From DG towards DQG, one inequality at a time: 1-azabutadiene (H₂CCHCHNH) with C1–H1 at 1.6 Å, (6e, 6o)

The model geometry is planar Cs, with these bond lengths in Å: C1–C2 1.33; C2–C3 1.46; C3–N 1.26; C1–H1 1.08; C1–H2 1.08; C2–H3 1.08; C3–H4 1.09; N–H5 1.02. Angles: C3–C2–C1 123°, N–C3–C2 128°, H3–C2–C1 121°, H1–C1–C2 122°, H2–C1–C2 121°, H4–C3–C2 116°, H5–N–C3 114°. Dihedrals: N–C3–C2–C1 180°, C3–C2–C1–H1 180°, H5–N–C3–C2 0°. From there C1–H1 is set to 1.6 Å, the pieces moving rigidly. H is the Coulomb Hamiltonian of 6 electrons in the 6 natural orbitals of a ¹A′ CASSCF/6-31G solution, with 12 inner orbitals (11 a′, 1 a″) kept full. This finite model is defined by its integrals in double precision, and its lower bounds say nothing about the continuum.

Orbitals (Cs labels; main atomic weights):
1 (a′): σ(C1–C2); C2 2p 39%, C1 2p 32%
2 (a″): π(C1–C2); C1/C2 2p 97%
3 (a′): σ(C1–H1); H1 1s 48%, C1 2p 41%
4 (a′): σ*(C1–H1); H1 1s 52%, C1 2p 33%
5 (a″): π*(C1–C2); C1 2p 52%, C2 2p 45%
6 (a′): σ*(C1–C2); C1 2p 30%, C2 2p 26%, C2 2s 24%

The determinant Φ with occupations |222000⟩ lies at −170.7553 hartree. E is H's lowest singlet eigenvalue, in millihartree (mEh) from there, and −E will be called the correlation energy. Starting from the DG lower bound, how much does each short violated inequality of type Q buy?

Energy bounds are rounded outwards (lower ones down, upper ones up). The gaps and percentages that follow come from the printed numbers.

⟨H⟩ is linear in the one- and two-electron density matrices (the moments), so its minimum under conditions that every state obeys is a lower bound, here certified in interval arithmetic. The minimizing moments are called the optimum. With annihilators a, occupations n = a†a and their total N, ⟨B†B⟩ ≥ 0 for any linear combination B of monomials aa (D), a†a† (Q) or a†a (G). The moments are spin-invariant, and obey the sum rules ⟨X(N − 6)⟩ = ⟨XS_z⟩ = 0 for X = 1 or a†a.

Full CI (95 ¹A′ functions) gives a state Ψ with the leading weights |222000⟩ 0.911, |220200⟩ 0.037, |202020⟩ 0.031, |112011⟩ 0.0082, |211110⟩ 0.0050, |022002⟩ 0.0027 and occupations 1.982, 1.919, 1.916, 0.085, 0.081, 0.017. Ψ proves E ≤ −97.37 and is numerically exact, so a lower bound's gap to that is its own slack. DG gives E ≥ −106.83, a gap of 9.7% of the correlation energy, and DQG gives E ≥ −103.84 (6.6%, in 0.1 s). Each step below finds a few monomials that expose a violation in the last optimum, imposes the condition on all their combinations (a small block of its matrix), and minimizes again. Progress is given as a share of the way from DG to DQG. Moments are uncertified, and those of the DG optimum include the occupations 1.980, 1.905, 1.910, 0.094, 0.093, 0.019.

Step 1. The optimum violates Q on orbitals 1 [σ(C1–C2)], 3 [σ(C1–H1)] and 4 [σ*(C1–H1)]. Take B₁ = a†₄↑a†₄↓, B₂ = a†₃↑a†₃↓ and B₃ = a†₁↑a†₁↓.
rounded mean of | Ψ | DG
B₁†B₁ = (1−n₄↑)(1−n₄↓) = 1 − n₄↑ − n₄↓ + n₄↑n₄↓ | 0.954 | 0.953
B₂†B₂ = (1−n₃↑)(1−n₃↓) = 1 − n₃↑ − n₃↓ + n₃↑n₃↓ | 0.039 | 0.043
B₃†B₃ = (1−n₁↑)(1−n₁↓) = 1 − n₁↑ − n₁↓ + n₁↑n₁↓ | 0.004 | 0.004
B₁†B₂ = a₄↓a₄↑a†₃↑a†₃↓ = a†₃↑a†₃↓a₄↓a₄↑ | −0.192 | −0.203
B₁†B₃ = a₄↓a₄↑a†₁↑a†₁↓ = a†₁↑a†₁↓a₄↓a₄↑ | −0.009 | −0.055
B₂†B₃ = a₃↓a₃↑a†₁↑a†₁↓ = a†₁↑a†₁↓a₃↓a₃↑ | 0.002 | −0.005
For B = B₁ + 3B₂ + 3B₃, the last column gives ⟨B†B⟩ = 0.953 + 9×0.043 + 9×0.004 − 6×0.203 − 6×0.055 − 18×0.005 = −0.262, against 0.171 in Ψ. Then E ≥ −106.22, up by 0.61, and 20% of the way.

Step 2. The optimum violates Q on orbitals 1 [σ(C1–C2)], 3 [σ(C1–H1)] and 4 [σ*(C1–H1)]. Take B₁ = a†₁↑a†₁↓ and B₂ = a†₃↑a†₄↓.
rounded mean of | Ψ | after step 1
B₁†B₁ = (1−n₁↑)(1−n₁↓) = 1 − n₁↑ − n₁↓ + n₁↑n₁↓ | 0.004 | 0.005
B₂†B₂ = (1−n₃↑)(1−n₄↓) = 1 − n₃↑ − n₄↓ + n₃↑n₄↓ | 0.002 | 0.000
B₁†B₂ = a₁↓a₁↑a†₃↑a†₄↓ = a†₃↑a†₄↓a₁↓a₁↑ | 0.000 | 0.008
In the last column B₂ has a mean square of about zero, which by Cauchy–Schwarz leaves no room for such a cross term. For B = B₁ − B₂, ⟨B†B⟩ = 0.005 + 0.000 − 2×0.008 = −0.011, against 0.006 in Ψ. Then E ≥ −106.00, up by 0.22, and 28% of the way.

Step 3. The optimum violates Q on orbitals 2 [π(C1–C2)], 3 [σ(C1–H1)] and 5 [π*(C1–C2)]. Take B₁ = a†₅↑a†₅↓, B₂ = a†₃↑a†₃↓ and B₃ = a†₂↑a†₂↓.
rounded mean of | Ψ | after step 2
B₁†B₁ = (1−n₅↑)(1−n₅↓) = 1 − n₅↑ − n₅↓ + n₅↑n₅↓ | 0.952 | 0.950
B₂†B₂ = (1−n₃↑)(1−n₃↓) = 1 − n₃↑ − n₃↓ + n₃↑n₃↓ | 0.039 | 0.043
B₃†B₃ = (1−n₂↑)(1−n₂↓) = 1 − n₂↑ − n₂↓ + n₂↑n₂↓ | 0.033 | 0.039
B₁†B₂ = a₅↓a₅↑a†₃↑a†₃↓ = a†₃↑a†₃↓a₅↓a₅↑ | −0.009 | −0.044
B₁†B₃ = a₅↓a₅↑a†₂↑a†₂↓ = a†₂↑a†₂↓a₅↓a₅↑ | −0.177 | −0.191
B₂†B₃ = a₃↓a₃↑a†₂↑a†₂↓ = a†₂↑a†₂↓a₃↓a₃↑ | 0.003 | −0.018
For B = B₁ + 2B₂ + 4B₃, the last column gives ⟨B†B⟩ = 0.950 + 4×0.043 + 16×0.039 − 4×0.044 − 8×0.191 − 16×0.018 = −0.246, against 0.232 in Ψ. Then E ≥ −105.70, up by 0.30, and 38% of the way.

Step 4. The optimum violates Q on orbitals 1 [σ(C1–C2)], 2 [π(C1–C2)] and 5 [π*(C1–C2)]. Take B₁ = a†₅↑a†₅↓, B₂ = a†₂↑a†₂↓ and B₃ = a†₁↑a†₁↓.
rounded mean of | Ψ | after step 3
B₁†B₁ = (1−n₅↑)(1−n₅↓) = 1 − n₅↑ − n₅↓ + n₅↑n₅↓ | 0.9520 | 0.9495
B₂†B₂ = (1−n₂↑)(1−n₂↓) = 1 − n₂↑ − n₂↓ + n₂↑n₂↓ | 0.0333 | 0.0419
B₃†B₃ = (1−n₁↑)(1−n₁↓) = 1 − n₁↑ − n₁↓ + n₁↑n₁↓ | 0.0036 | 0.0047
B₁†B₂ = a₅↓a₅↑a†₂↑a†₂↓ = a†₂↑a†₂↓a₅↓a₅↑ | −0.1769 | −0.1906
B₁†B₃ = a₅↓a₅↑a†₁↑a†₁↓ = a†₁↑a†₁↓a₅↓a₅↑ | −0.0112 | −0.0291
B₂†B₃ = a₂↓a₂↑a†₁↑a†₁↓ = a†₁↑a†₁↓a₂↓a₂↑ | 0.0029 | −0.0026
For B = B₁ + 4B₂ + 4B₃, the last column gives ⟨B†B⟩ = 0.9495 + 16×0.0419 + 16×0.0047 − 8×0.1906 − 8×0.0291 − 32×0.0026 = −0.1457, against 0.1304 in Ψ. Then E ≥ −105.59, up by 0.11, and 41% of the way.

Step 5. The optimum violates Q on orbitals 1 [σ(C1–C2)], 4 [σ*(C1–H1)] and 6 [σ*(C1–C2)]. Take B₁ = a†₆↑a†₆↓, B₂ = a†₄↑a†₄↓ and B₃ = a†₁↑a†₁↓.
rounded mean of | Ψ | after step 4
B₁†B₁ = (1−n₆↑)(1−n₆↓) = 1 − n₆↑ − n₆↓ + n₆↑n₆↓ | 0.9862 | 0.9858
B₂†B₂ = (1−n₄↑)(1−n₄↓) = 1 − n₄↑ − n₄↓ + n₄↑n₄↓ | 0.9542 | 0.9535
B₃†B₃ = (1−n₁↑)(1−n₁↓) = 1 − n₁↑ − n₁↓ + n₁↑n₁↓ | 0.0036 | 0.0046
B₁†B₂ = a₆↓a₆↑a†₄↑a†₄↓ = a†₄↑a†₄↓a₆↓a₆↑ | 0.0015 | 0.0047
B₁†B₃ = a₆↓a₆↑a†₁↑a†₁↓ = a†₁↑a†₁↓a₆↓a₆↑ | −0.0555 | −0.0672
B₂†B₃ = a₄↓a₄↑a†₁↑a†₁↓ = a†₁↑a†₁↓a₄↓a₄↑ | −0.0086 | −0.0368
For B = B₁ + B₂ + 17B₃, the last column gives ⟨B†B⟩ = 0.9858 + 0.9535 + 289×0.0046 + 2×0.0047 − 34×0.0672 − 34×0.0368 = −0.2579, against 0.8044 in Ψ. Then E ≥ −105.54, up by 0.05, and 43% of the way.

Step 6. The optimum violates Q on orbitals 2 [π(C1–C2)], 3 [σ(C1–H1)] and 4 [σ*(C1–H1)]. Take B₁ = a†₄↑a†₄↓, B₂ = a†₃↑a†₃↓ and B₃ = a†₂↑a†₂↓.
rounded mean of | Ψ | after step 5
B₁†B₁ = (1−n₄↑)(1−n₄↓) = 1 − n₄↑ − n₄↓ + n₄↑n₄↓ | 0.9542 | 0.9535
B₂†B₂ = (1−n₃↑)(1−n₃↓) = 1 − n₃↑ − n₃↓ + n₃↑n₃↓ | 0.0389 | 0.0448
B₃†B₃ = (1−n₂↑)(1−n₂↓) = 1 − n₂↑ − n₂↓ + n₂↑n₂↓ | 0.0333 | 0.0422
B₁†B₂ = a₄↓a₄↑a†₃↑a†₃↓ = a†₃↑a†₃↓a₄↓a₄↑ | −0.1920 | −0.2020
B₁†B₃ = a₄↓a₄↑a†₂↑a†₂↓ = a†₂↑a†₂↓a₄↓a₄↑ | −0.0077 | −0.0183
B₂†B₃ = a₃↓a₃↑a†₂↑a†₂↓ = a†₂↑a†₂↓a₃↓a₃↑ | 0.0031 | −0.0078
For B = B₁ + 5B₂ + B₃, the last column gives ⟨B†B⟩ = 0.9535 + 25×0.0448 + 0.0422 − 10×0.2020 − 2×0.0183 − 10×0.0078 = −0.0189, against 0.0556 in Ψ. Then E ≥ −105.53, up by 0.01, and 43% of the way.

Step 7. The optimum violates Q on orbitals 1 [σ(C1–C2)], 3 [σ(C1–H1)], 4 [σ*(C1–H1)] and 6 [σ*(C1–C2)]. Take B₁ = a†₆↑a†₆↓, B₂ = a†₁↑a†₁↓ and B₃ = a†₃↑a†₄↓.
rounded mean of | Ψ | after step 6
B₁†B₁ = (1−n₆↑)(1−n₆↓) = 1 − n₆↑ − n₆↓ + n₆↑n₆↓ | 0.9862 | 0.9858
B₂†B₂ = (1−n₁↑)(1−n₁↓) = 1 − n₁↑ − n₁↓ + n₁↑n₁↓ | 0.0036 | 0.0054
B₃†B₃ = (1−n₃↑)(1−n₄↓) = 1 − n₃↑ − n₄↓ + n₃↑n₄↓ | 0.0021 | 0.0004
B₁†B₂ = a₆↓a₆↑a†₁↑a†₁↓ = a†₁↑a†₁↓a₆↓a₆↑ | −0.0555 | −0.0672
B₁†B₃ = a₆↓a₆↑a†₃↑a†₄↓ = a†₃↑a†₄↓a₆↓a₆↑ | 0.0000 | −0.0001
B₂†B₃ = a₁↓a₁↑a†₃↑a†₄↓ = a†₃↑a†₄↓a₁↓a₁↑ | 0.0000 | 0.0015
For B = B₁ + 11B₂ − 13B₃, the last column gives ⟨B†B⟩ = 0.9858 + 121×0.0054 + 169×0.0004 − 22×0.0672 + 26×0.0001 − 286×0.0015 = −0.1980, against 0.5557 in Ψ. Then E ≥ −105.49, up by 0.04, and 45% of the way.

Step 8. The optimum violates Q on orbitals 2 [π(C1–C2)], 3 [σ(C1–H1)], 4 [σ*(C1–H1)] and 5 [π*(C1–C2)]. Take B₁ = a†₅↑a†₅↓, B₂ = a†₂↑a†₂↓ and B₃ = a†₃↑a†₄↓.
rounded mean of | Ψ | after step 7
B₁†B₁ = (1−n₅↑)(1−n₅↓) = 1 − n₅↑ − n₅↓ + n₅↑n₅↓ | 0.9520 | 0.9493
B₂†B₂ = (1−n₂↑)(1−n₂↓) = 1 − n₂↑ − n₂↓ + n₂↑n₂↓ | 0.0333 | 0.0424
B₃†B₃ = (1−n₃↑)(1−n₄↓) = 1 − n₃↑ − n₄↓ + n₃↑n₄↓ | 0.0021 | 0.0002
B₁†B₂ = a₅↓a₅↑a†₂↑a†₂↓ = a†₂↑a†₂↓a₅↓a₅↑ | −0.1769 | −0.1882
B₁†B₃ = a₅↓a₅↑a†₃↑a†₄↓ = a†₃↑a†₄↓a₅↓a₅↑ | 0.0000 | −0.0006
B₂†B₃ = a₂↓a₂↑a†₃↑a†₄↓ = a†₃↑a†₄↓a₂↓a₂↑ | 0.0000 | 0.0028
For B = B₁ + 5B₂ − 11B₃, the last column gives ⟨B†B⟩ = 0.9493 + 25×0.0424 + 121×0.0002 − 10×0.1882 + 22×0.0006 − 110×0.0028 = −0.1433, against 0.2696 in Ψ. Then E ≥ −105.48, up by 0.01, and 45% of the way.

Step 9. The optimum violates Q on orbitals 1 [σ(C1–C2)], 2 [π(C1–C2)], 4 [σ*(C1–H1)], 5 [π*(C1–C2)] and 6 [σ*(C1–C2)]. Take B₁ = a†₁↑a†₄↑, B₂ = a†₂↑a†₅↑ and B₃ = a†₁↑a†₆↑.
rounded mean of | Ψ | after step 8
B₁†B₁ = (1−n₁↑)(1−n₄↑) = 1 − n₁↑ − n₄↑ + n₁↑n₄↑ | 0.0078 | 0.0069
B₂†B₂ = (1−n₂↑)(1−n₅↑) = 1 − n₂↑ − n₅↑ + n₂↑n₅↑ | 0.0021 | 0.0012
B₃†B₃ = (1−n₁↑)(1−n₆↑) = 1 − n₁↑ − n₆↑ + n₁↑n₆↑ | 0.0013 | 0.0010
B₁†B₂ = a₄↑a₁↑a†₂↑a†₅↑ = a†₂↑a†₅↑a₄↑a₁↑ | −0.0004 | −0.0023
B₁†B₃ = −(1 − n₁↑)a†₆↑a₄↑ | −0.0014 | −0.0018
B₂†B₃ = a₅↑a₂↑a†₁↑a†₆↑ = a†₁↑a†₆↑a₅↑a₂↑ | −0.0006 | −0.0006
For B = B₁ + 2B₂ + 2B₃, the last column gives ⟨B†B⟩ = 0.0069 + 4×0.0012 + 4×0.0010 − 4×0.0023 − 4×0.0018 − 8×0.0006 = −0.0055, against 0.0094 in Ψ. Then E ≥ −105.41, up by 0.07, and 47% of the way.

Step 10. The optimum violates Q on orbitals 1 [σ(C1–C2)], 2 [π(C1–C2)], 3 [σ(C1–H1)], 4 [σ*(C1–H1)], 5 [π*(C1–C2)] and 6 [σ*(C1–C2)]. Take B₁ = a†₁↑a†₆↓, B₂ = a†₂↑a†₅↓ and B₃ = a†₃↑a†₄↓.
rounded mean of | Ψ | after step 9
B₁†B₁ = (1−n₁↑)(1−n₆↓) = 1 − n₁↑ − n₆↓ + n₁↑n₆↓ | 0.00478 | 0.00475
B₂†B₂ = (1−n₂↑)(1−n₅↓) = 1 − n₂↑ − n₅↓ + n₂↑n₅↓ | 0.00576 | 0.00395
B₃†B₃ = (1−n₃↑)(1−n₄↓) = 1 − n₃↑ − n₄↓ + n₃↑n₄↓ | 0.00212 | 0.00010
B₁†B₂ = a₆↓a₁↑a†₂↑a†₅↓ = a†₂↑a†₅↓a₆↓a₁↑ | −0.00131 | −0.00091
B₁†B₃ = a₆↓a₁↑a†₃↑a†₄↓ = a†₃↑a†₄↓a₆↓a₁↑ | 0.00014 | 0.00088
B₂†B₃ = a₅↓a₂↑a†₃↑a†₄↓ = a†₃↑a†₄↓a₅↓a₂↑ | 0.00060 | 0.00082
For B = B₁ + B₂ − 3B₃, the last column gives ⟨B†B⟩ = 0.00475 + 0.00395 + 9×0.00010 − 2×0.00091 − 6×0.00088 − 6×0.00082 = −0.00242, against 0.02256 in Ψ. Then E ≥ −105.40, up by 0.01, and 48% of the way.

Some later steps, taken in the same way:
step | type | the block's lowest eigenvalue | E ≥ | of the way | gap over −E
15 | Q | −0.000024 | −105.38 | 48% | 8.2%
16 | Q | −0.000004 | −105.38 | 48% | 8.2%

At step 10, withdrawing the block of step 1, 2, 3, 4, 5, 6, 7, 8, 9 or 10 would cost 0.63, under 0.01, 0.05, 0.15, 0.04, 0.01, 0.03, under 0.01, 0.08 or 0.01 mEh. After step 16 the search finds nothing more to add. After step 16, the whole matrix still has an eigenvalue of −0.018 in Q.